LiBe⁶⁺ at a bond length of 5, lowest π state: a short moment bootstrap, with its complete proof

An electron moves around two fixed nuclei on the z axis: A, of charge 4, at z = −2.5, and B, of charge 3, at z = 2.5. Its distances are a from A and b from B. E is the lowest level with angular momentum 1 about the z axis. In atomic units, without the constant Coulomb energy between A and B,
  H = −∇²/2 + V, with V = −4/a − 3/b.
A large variational calculation gives a computed E, which guides the searches but is not used in the proofs. The task is to bound E from both sides without a basis set, by a proof that can be checked by hand.

Use the prolate spheroidal coordinates λ = (a + b)/5 and μ = (a − b)/5, and let p = λ² − μ², so that λ ≥ 1, −1 ≤ μ ≤ 1 and V = 2μ/(5p) − 14λ/(5p). The lowest state is unique and has no nodes beyond those that its symmetry forces, so it is χ times a function of λ and μ, where χ = x + iy. As ∇²χ = 0, ∇²(χf) = χΔf, where Δf = ∇²f + 2∇χ·∇f/χ. Then
  |∇λ|² = 4(λ² − 1)/(25p), |∇μ|² = 4(1 − μ²)/(25p), ∇λ·∇μ = 0, Δλ = 16λ/(25p), Δμ = −16μ/(25p).

Let ψ be the lowest state, ⟨X⟩ the mean of X with weight |ψ|², and g = ∇ ln(ψ/χ). For any function f, ⟨f(H − E)⟩ = 0, which after integrating by parts reads
  ⟨f|g|²/2 + f(V − E) − Δf/4⟩ = 0.
For any vector field Y, integrating by parts gives
  ⟨Y·g + div Y/2⟩ = 0,
where div includes the weight |χ|², so that div(h∇v) = ∇h·∇v + hΔv. Here Y and ∇f must stay bounded near the charges, have no jumps, and grow at most like a power, so that no boundary term is left. The bootstrap keeps a few of these identities, forgets that they come from a wave function, and allows any probability distribution of the configuration and of g that satisfies them. The bound is the lowest energy of any allowed distribution. An identity that this distribution already satisfies can't improve it alone. One that it violates may not either, if other distributions tie with it. To prove a bound, add the identities with multipliers, so that f and Y become sums. Completing the square in g gives
  ⟨f(V − E) − Δf/4 + div Y/2 − |Y|²/(2f)⟩ ≤ 0, provided that f ≥ 0.
So if the function in these brackets is nowhere negative with E₀ in place of E, then (E − E₀)⟨f⟩ ≥ 0, and E ≥ E₀. “Proved” means that this was verified rigorously for all configurations by Bernstein subdivision. Proved bounds are rounded outwards, the window comes from the printed bounds, and its percentage is rounded up. Limits are for ε → 0⁺, and a vanishing probability can still add to a mean that is large there. The distributions are rounded, so they meet even the kept identities only to within about 3% of their terms.

Each round scans a list of 13 simple identities for single additions, taking each f with its matching Y. It also looks for groups, by adding all the identities up to some degree and, if they gain, dropping the least useful in turn. It sets aside additions that gain too little, are numerically doubtful, or would bring more than 6 new identities or 9 in all. Of the rest it keeps the one with the largest estimate of ln(old gap/new gap)/(n + 1), even if another has a better bound. Here n is the number of identities added, and the gap is to the computed E. Any other additions shown are picked afterwards, and only if their bounds are worse and don't nearly tie. The tests on the distributions also come afterwards, and play no part in the choice.

Start with (1) and (2):
  (1) f = 1: ⟨|g|²⟩/2 + 2⟨μ/p⟩/5 − 14⟨λ/p⟩/5 − E = 0.
  (2) Y = ∇λ: ⟨∇λ·g⟩ + 8⟨λ/p⟩/25 = 0.
With f = 1 and Y = 10∇λ, E ≥ −8 is proved.
The allowed distribution with the lowest energy is about this one (computed), which no wave function has:
  probability 1 at λ = 1/ε + 1, μ = 0 (far away, in the midplane), with g = −10∇λ
  probability 10ε at λ = 1, μ = ε − 1 (at A), with g = −10∇λ

Round 1. Some of the candidate identities, tested on this distribution with E = −8:
  (3) Y = λ∇μ: ⟨λ∇μ·g⟩ − 8⟨λμ/p⟩/25 = 0.
    Here the left side is 0 + 1.60 ≈ 1.60.
  (4) Y = μ∇μ: ⟨μ∇μ·g⟩ + 2⟨1/p⟩/25 − 2⟨μ²/p⟩/5 = 0.
    Here the left side is 0 + 0.40 − 2.00 ≈ −1.60.
  (5) Y = ∇μ: ⟨∇μ·g⟩ − 8⟨μ/p⟩/25 = 0.
    Here the left side is 0 + 1.60 ≈ 1.60.
Adding identities to those kept so far would give (computed):
  (3): E ≥ −6.3
  (4): E ≥ −2.8
  (5): E ≥ −6.1
Keep (4). The optimum is near f = 1 and Y = 5.4∇λ − 5.45μ∇μ. To more digits, its bound is −2.78.
The search goes on, and adds identities in two more rounds. A short proof is then sought for each round in turn, from the last back, and this is the latest round that gives one. The best bound proved along the way, by Bernstein subdivision, is E ≥ −2.6133, with f = 1 − 0.77μ + 0.1μ² and Y = (5.18 − 4μ + 0.5μ²)∇λ + (3.28 − 5.39μ)∇μ.

For a short proof, settle for E₀ = −2.8. Try larger and larger scales for the multipliers, rounding them to whole numbers one at a time and optimizing the rest again. The shortest proof found has f = 9 and Y = 49∇λ − 49μ∇μ. Then
  Δf = 0
  div Y = −196(1 − 4λ − 5μ²)/(25p)
  |Y|² = 9604(λ² − 1)/(25p) + 9604μ²(1 − μ²)/(25p)
  U = f(V − E₀) − Δf/4 + div Y/2 = −0.08(49 + 119λ − 45μ − 315p − 245μ²)/p
No term of f is negative, so it remains to show that 2fU ≥ |Y|². Multiply by D = 25(λ² − μ²), which is positive:
  2DU = −196 − 476λ + 180μ + 1260λ² − 280μ²
  D|Y|² = −9604 + 9604λ² + 9604μ² − 9604μ⁴
  N = D(2fU − |Y|²) = 7840 − 4284λ + 1620μ + 1736λ² − 12124μ² + 9604μ⁴
N/(Df²) is lowest near λ = 1.3, μ = −0.82, so try simple squares, including some that are small there, along with factors that can't be negative in any configuration, and choose among them by linear programming:
  N = 3137(2 − 3μ²)²/3 + 319(5 − 4λ)²/3 + 4(3 + 26λ)(λ − 1)/3 + 810(1 + μ)² + 193(1 − μ²)²
In the final forms, every term is a product of squares and of factors that are nonnegative in the allowed ranges, so N ≥ 0 everywhere, and E ≥ −2.8.

For an upper bound, try ψ = χP exp(−S), with S = αλ and P a polynomial. With the parameters optimized (computed), a constant polynomial gives −1.907. Add up to three more terms, one at a time, for as long as each closes at least 5% of the gap to the computed E and leaves the working short.
For the first of them, 10 candidates are tried. The best, and a few of those that do clearly worse, would give:
  μ³: −2.243
  μ: −2.109
  μ²: −2.176
  λ²μ²: −2.174
  μ⁴: −2.227
Keep μ³.
The other nine are tried for the next term, and are listed in the same way:
  λ²μ²: −2.466
  μ⁴: −2.566
  λμ²: −2.489
Keep μ⁴.
The other eight are tried for the next term, and are listed in the same way:
  λμ: −2.567
  μ: −2.567
  μ²: −2.569
  λ²: −2.566
  λ²μ²: −2.568
Keep μ².

Take S = 26λ/5 and P = 1 − 25μ³ + 26μ⁴ + 3μ². By the variational principle E ≤ ⟨WP² + |∇P|²/2⟩/⟨P²⟩, where ⟨X⟩ is now the mean of X with weight |χ|² exp(−2S). Here
  W = V + ΔS/2 − |∇S|²/2 = 2(676 − 355λ + 125μ − 676λ²)/(625p)
  P² = 1 + 6μ² − 50μ³ + 61μ⁴ − 150μ⁵ + 781μ⁶ − 1300μ⁷ + 676μ⁸
  |∇P|²/2 = 2(36μ² − 900μ³ + 6837μ⁴ − 14700μ⁵ + 3943μ⁶ + 15600μ⁷ − 10816μ⁸)/(25p)
The volume element times |χ|² is proportional to (1 − μ²)(λ² − 1)(λ² − μ²), with μ from −1 to 1 and λ from 1 to ∞. Every integrand is then a polynomial times exp(−kλ), and the integrals Aₙ of λⁿ exp(−kλ) obey Aₙ = A₀ + nAₙ₋₁/k.
With the exact means, ⟨P²⟩ ≈ 42.560 and ⟨WP² + |∇P|²/2⟩ ≈ −109.30, which proves E ≤ −2.568.

Together, −2.8 ≤ E ≤ −2.568, a window of 0.232. The continuum for this symmetry starts at 0, so the state is bound, and the window is at most 9.1% of its binding energy.